Glauber dynamics of a lattice gas on the square bilayer

Every site of the square bilayer (each site has 4 in-plane bonds and 1 interlayer bond) has a particle (●) or none (○). A configuration's weight has a factor 0 per in-plane bond with both ends occupied, 2 per interlayer bond with both ends occupied and 1/5 per particle. At rate 1 each site is redrawn given the rest. Bound the generator's least nonzero decay rate Δ, for all large periodic systems whose sides are multiples of 6 cells.

All bounds and ranges are rounded outwards (lower limits down, upper ones up). The percentage width comes from the printed bounds.

Dobrushin's bound. A one-site difference between two coupled copies heals at rate 1. It spreads to a neighbour no faster than its influence, the total variation by which it changes that neighbour's law. So Δ ≥ 1 − Σ influence. Throughout, outside neighbours are treated as independent, even if shared or adjacent, which only adds cases. A site's law, as one neighbour (the partner) changes, with one row for each value of its odds:
other neighbours | odds ●:○ without the partner | P(●) if the partner is ●, ○ | influence
in-plane bond:
in-plane ●●●, interlayer ● | 0:1 | 0, 0 | 0
in-plane ○○○, interlayer ● | 2:5 | 0, 2/7 | 2/7
in-plane ○○○, interlayer ○ | 1:5 | 0, 1/6 | 1/6
interlayer bond:
in-plane ●●●● | 0:1 | 0, 0 | 0
in-plane ○○○○ | 1:5 | 2/7, 1/6 | 5/42
Here 1 − (4·2/7 + 1·5/42) is −11/42, so it fails.

Pairs. Minus the generator is a sum H of projectors hₓ = 1 − (conditional average over site x), which commute unless adjacent, so H² ≥ H + Σ{h,h′} over bonds. Also {h,h′} ≥ −c(h + h′), with c the two sites' maximal correlation given the rest. The largest distinct values:
bond | their odds without each other | joint weights | c²
in-plane | 2:5, 2:5 | [[0,2], [2,5]] | 4²/(2·7·2·7) = 4/49
interlayer | 1:5, 1:5 | [[2,5], [5,25]] | 25²/(7·30·7·30) = 25/1764
So the largest c on each bond equals the largest influence, and this gains nothing on Dobrushin.

The coefficient of h may depend on the other sites, which h leaves alone. An exact check shows {h,h′} + ah + a′h′ ≥ 0 with these a, listed by the site's odds without its partner, for partner ●, ○ (a dash where h vanishes):
in-plane bond: 2:5 → –, 0.286; 1:5 → –, 0.167
interlayer bond: 1:5 → −0.189, 0.287
Over its bonds, a site's a add up to 4·0.286 − 0.189 = 0.955 amid in-plane ○○○○, interlayer ●; 4·0.167 + 0.287 = 0.955 amid in-plane ○○○○, interlayer ○. The largest possible sum is 0.955, so Δ ≥ 0.045.

Clusters. A semidefinite program shares the products in H² among the bonds and the connected sets of k sites, so that each set's Σb{h,h′} + Σah is ≥ 0 for every boundary. Then Δ ≥ 1 − Σa, summed over the sets that contain a site.
k | shapes | boundary cases | Δ ≥ (each a constant) | Δ ≥ (each a depends on the neighbours) | unknowns in the latter | seconds
2 | 2 | 7 | fails (≈ −0.26) | 0.0464 | 4 | 0.01
3 | 2 | 35 | fails (≈ −0.033) | 0.171 | 19 | 0.04
4 | 7 | 184 | 0.171 | 0.256 | 59 | 0.2
Without the positive products of non-neighbours, k = 4 gives 0.167.

Upper bound. Δ ≤ ⟨H²⟩/⟨H⟩ for any test function. Take Σεₓuₓ, with u = 1, 0 on ●, ○ and ε changing sign across in-plane bonds only. With dₓ = hₓuₓ, the ratio is 1 + 2Σ_bonds Re(ε*ε′)⟨dd′⟩/Σ_sites |ε|²⟨d²⟩. Each average lies between its extremes over all boundary conditions of a surrounding patch:
patch | ⟨d²⟩ | ⟨dd′⟩ in-plane | ⟨dd′⟩ interlayer | Δ ≤
10 sites (0.02 s) | 0.052 to 0.152 | 0.0037 to 0.023 | −0.0181 to −0.0046 | 0.873
14 sites (0.05 s) | 0.07 to 0.152 | 0.0051 to 0.023 | −0.0181 to −0.0046 | 0.836
20 sites (2 s) | 0.07 to 0.116 | 0.0079 to 0.023 | −0.0152 to −0.0046 | 0.688
Per cell, the last is 1 + (−8·0.0079 − 2·0.0046)/(2·0.116). So 0.256 ≤ Δ ≤ 0.688, a width of 63% of the upper bound.